Exactly solvable pieces for the SU(4) Heisenberg model on the Union Jack lattice with centred triangles, J = (1, 1, 1, 1)

SU(4) spins, each with four colours, sit on the infinite Union Jack lattice with centred triangles. Its 2D cell has six sites (A, B, C1 to C4), and A(1,0) is A shifted by (1,0) cells. Each cell's 18 bonds form four symmetry classes:
class 1, J₁ = 1: A–A(1,0), A–A(0,1) (making a connected net)
class 2, J₂ = 1: A–B, A–B(1,0), A–B(0,−1), A–B(1,−1) (making a connected net)
class 3, J₃ = 1: A–C1, A–C1(1,0), A–C2, A–C2(1,0), A–C3, A–C3(0,−1), A–C4, A–C4(0,−1) (spokes, making a connected net)
class 4, J₄ = 1: B–C1(0,1), B–C2, B–C3, B–C4(−1,0) (spokes, making four-arm stars)
H = Σ J Pᵢⱼ counts each bond once, and Pᵢⱼ swaps two sites' colours. Bound the ground-state energy per site, e.

Decimal bounds are rounded outwards (lower ones down, upper ones up). Gaps and percentages come from the printed numbers.

Let pₖ be the mean of ⟨P⟩ over class k. The classes have 1/3, 2/3, 4/3 and 2/3 bonds per site, so e = (1/3)p₁ + (2/3)p₂ + (4/3)p₃ + (2/3)p₄. An operator inequality on a small piece, averaged over its symmetry copies, constrains p₁, p₂, p₃ and p₄ in any state. Minimizing e under such constraints gives a lower bound. A piece's sites are numbered as listed. The sum C of all swaps within a set equals Σ (column − row) over the boxes of its Young diagram, which has at most four rows, and subsets' diagrams combine by the Littlewood–Richardson rule. Diagrams are given by row lengths, in the order of the C terms.

Single bonds allow −1 ≤ p₁, p₂, p₃, p₄ ≤ 1, so e ≥ −3, with the optimum p = (−1, −1, −1, −1).

Stars.
(a) On the eight-arm star {A, C1, C2, C3, C4, C1(1,0), C2(1,0), C3(0,−1), C4(0,−1)}, P₁₂+P₁₃+P₁₄+P₁₅+P₁₆+P₁₇+P₁₈+P₁₉ = C(1…9) − C(2…9) has minimum −3, at [3,3,2,1] [3,3,2] (C = −3, 0), [4,2,2,1] [4,2,2] (C = −1, 2), [4,3,1,1] [4,3,1] (C = 1, 4) and others, and next −2. Its eight bonds of class 3 give 8p₃ ≥ −3, which the last optimum's −8 violates.
(b) The eight-arm star {B, A, C2, C3, A(−1,0), A(0,1), C1(0,1), C4(−1,0), A(−1,1)} has the levels of (a). Its bonds 1–2, 1–5, 1–6, 1–9 (class 2) and 1–3, 1–4, 1–7, 1–8 (class 4) give 4p₂ + 4p₄ ≥ −3, which the last optimum's −8 violates.
(c) On the twelve-arm star {A, C1, C2, C3, C4, A(1,0), A(−1,0), A(0,1), A(0,−1), C1(1,0), C2(1,0), C3(0,−1), C4(0,−1)}, P₁₂+P₁₃+P₁₄+P₁₅+P₁₆+P₁₇+P₁₈+P₁₉+P₁,₁₀+P₁,₁₁+P₁,₁₂+P₁,₁₃ = C(1…13) − C(2…13) has minimum −3, at [4³,1] [4³] (C = 3, 6), [5,4,3,1] [5,4,3] (C = 6, 9), [5,5,2,1] [5,5,2] (C = 9, 12) and others, and next −2. Its four class-1 and eight class-3 bonds give 4p₁ + 8p₃ ≥ −3, which the last optimum's −12 violates.
By (a), (b) and (c), e = (1/12)(8p₃) + (1/6)(4p₂ + 4p₄) + (1/12)(4p₁ + 8p₃) ≥ −1/4 − 1/2 − 1/4 = −1, now at p = (0, 0, −3/8, −3/4).

Simplices gain nothing, as p = (0, 0, −3/8, −3/4) still satisfies all 4 inequalities kept for these pieces, which aren't listed here.

Complete multipartite pieces.
(d) On the complete bipartite graph of 2 + 3 sites {A, B, C2, C3, A(−1,0)}, P₁₃+P₁₄+P₁₅+P₂₃+P₂₄+P₂₅ = C(1…5) − C(3…5) − C(1,2) has minimum −4, at [2,1³] [2,1] [1,1] (C = −5, 0, −1), and next −3, for example at [2,1³] [1³] [2] (C = −5, −3, 1). Its bonds 1–5 (class 1), 2–5 (class 2), 1–3, 1–4 (class 3) and 2–3, 2–4 (class 4) give p₁ + p₂ + 2p₃ + 2p₄ ≥ −4, which the last optimum's −9/4 satisfies.
They gain nothing, as p = (0, 0, −3/8, −3/4) still satisfies all 12 inequalities kept for these pieces. The others aren't listed here.

Pieces with weighted inner bonds gain nothing, as p = (0, 0, −3/8, −3/4) still satisfies all 115 inequalities kept for these pieces, which aren't listed here.

Trial states give upper bounds.
A group of n sites, antisymmetrized in n colours, has P = −1 inside. Between groups of n and m sites with s colours in common, ⟨P⟩ = s/(nm).
Colour {A, B, C2} with 1,2,3, {C1} with 4, {C3} with 4 and {C4} with 4, and repeat in every cell. Then p₁ = 1/3, p₂ = (−1 + 3 × 1/3)/4 = 0, p₃ = (−1 + 6 × 0 + 1/3)/8 = −1/12 and p₄ = (−1 + 3 × 0)/4 = −1/4, so e ≤ −1/6 < −0.1666.
Colour {A, B, C2, C3} with 1,2,3,4, {C1} with 1 and {C4} with 1, and repeat in every cell. Then p₁ = 1/4, p₂ = (−1 + 3 × 1/4)/4 = −1/16, p₃ = (2 × (−1) + 6 × 1/4)/8 = −1/16 and p₄ = (2 × (−1) + 2 × 1/4)/4 = −3/8, so e ≤ −7/24 < −0.2916.
Random colours have e = 3/4, and the second state gains 25/24 on that.

Each row keeps the pieces above it, except in the last column. Gaps run from the exact fractions above to the −7/24 of the second state, relative to that gain.
pieces added | inequalities kept for these pieces (the strongest for each left side) | e ≥ | gap | e ≥ from these and single bonds
single bonds | 8 | −3.0000 | 260% | −3.0000
stars | 17 | −1.0000 | 68% | −1.0000
simplices | 4 | −1.0000 | 68% | −3.0000
complete multipartite pieces | 12 | −1.0000 | 68% | −2.0000
pieces with weighted inner bonds | 115 | −1.0000 | 68% | −1.8453
The last column also rests on:
  2p₂ + 4p₃ ≥ −4, from equal weights on the complete bipartite graph of 2 + 3 sites {A, A(1,0), B(1,0), C1(1,0), C2(1,0)}
  2p₁ + p₂ + 4p₃ + 4p₄ ≥ −7, from weights 2 (1–3, 1–4, 1–5, 2–3, 2–4, 2–5) and −1 (1–2) on the 5-site piece {A, B, C2, C3, A(−1,0)}
  8p₁ + 4p₂ ≥ −7, from weights 2 (2–4, 2–5, 3–4, 3–5) and 1 (1–2, 1–3, 1–4, 1–5) on the square pyramid {B, A, A(−1,1), A(−1,0), A(0,1)}
  −p₁ + 4p₂ + 8p₃ ≥ −7, from weights 2 (1–3, 1–4, 1–5, 2–3, 2–4, 2–5) and −1 (1–2) on the 5-site piece {A, A(1,0), B(1,0), C1(1,0), C2(1,0)}
  4p₁ + 8p₂ + 8p₄ ≥ −8, from weights 2 (1–2, 1–3, 1–4, 1–5, 1–6, 1–7, 1–8, 1–9) and 1 (6–8, 6–9, 7–8, 7–9) on the 9-site piece {B, C2, C3, C1(0,1), C4(−1,0), A, A(−1,1), A(−1,0), A(0,1)}
  for complete multipartite pieces, e = (1/3)(p₁ + p₂ + 2p₃ + 2p₄) + (1/6)(2p₂ + 4p₃) ≥ −4/3 − 2/3 = −2
  for pieces with weighted inner bonds, e = (1/7)(2p₁ + p₂ + 4p₃ + 4p₄) + (1/84)(8p₁ + 4p₂) + (2/21)(−p₁ + 4p₂ + 8p₃) + (1/84)(4p₁ + 8p₂ + 8p₄) ≥ −1 − 1/12 − 2/3 − 2/21 = −155/84
Of the inequalities kept in all rows together, 139 aren't printed above, as no bound in the table needs them.

So −1.0000 ≤ e ≤ −0.2916. The second state leaves slack 5/2 in (a), 5/4 in (b) and 7/2 in (c). Multiplied by 1/12, 1/6 and 1/12, that is 29.4%, 29.4% and 41.2% of the gap of 17/24. With e ≤ −7/24, single bonds and the lettered inequalities force −0.375 ≤ p₃ ≤ 0.407.

Varying J₃ alone also uses:
  4p₁ + 8p₂ + 8p₄ ≥ −8, as above
The bound is then a broken line:
J₃ | optimal p | e ≥
0 to 1/2 | (−1/2, 0, −1/8, −3/4) | −2/3 − (1/6)J₃
1/2 to 2 | (0, 0, −3/8, −3/4) | −1/2 − (1/2)J₃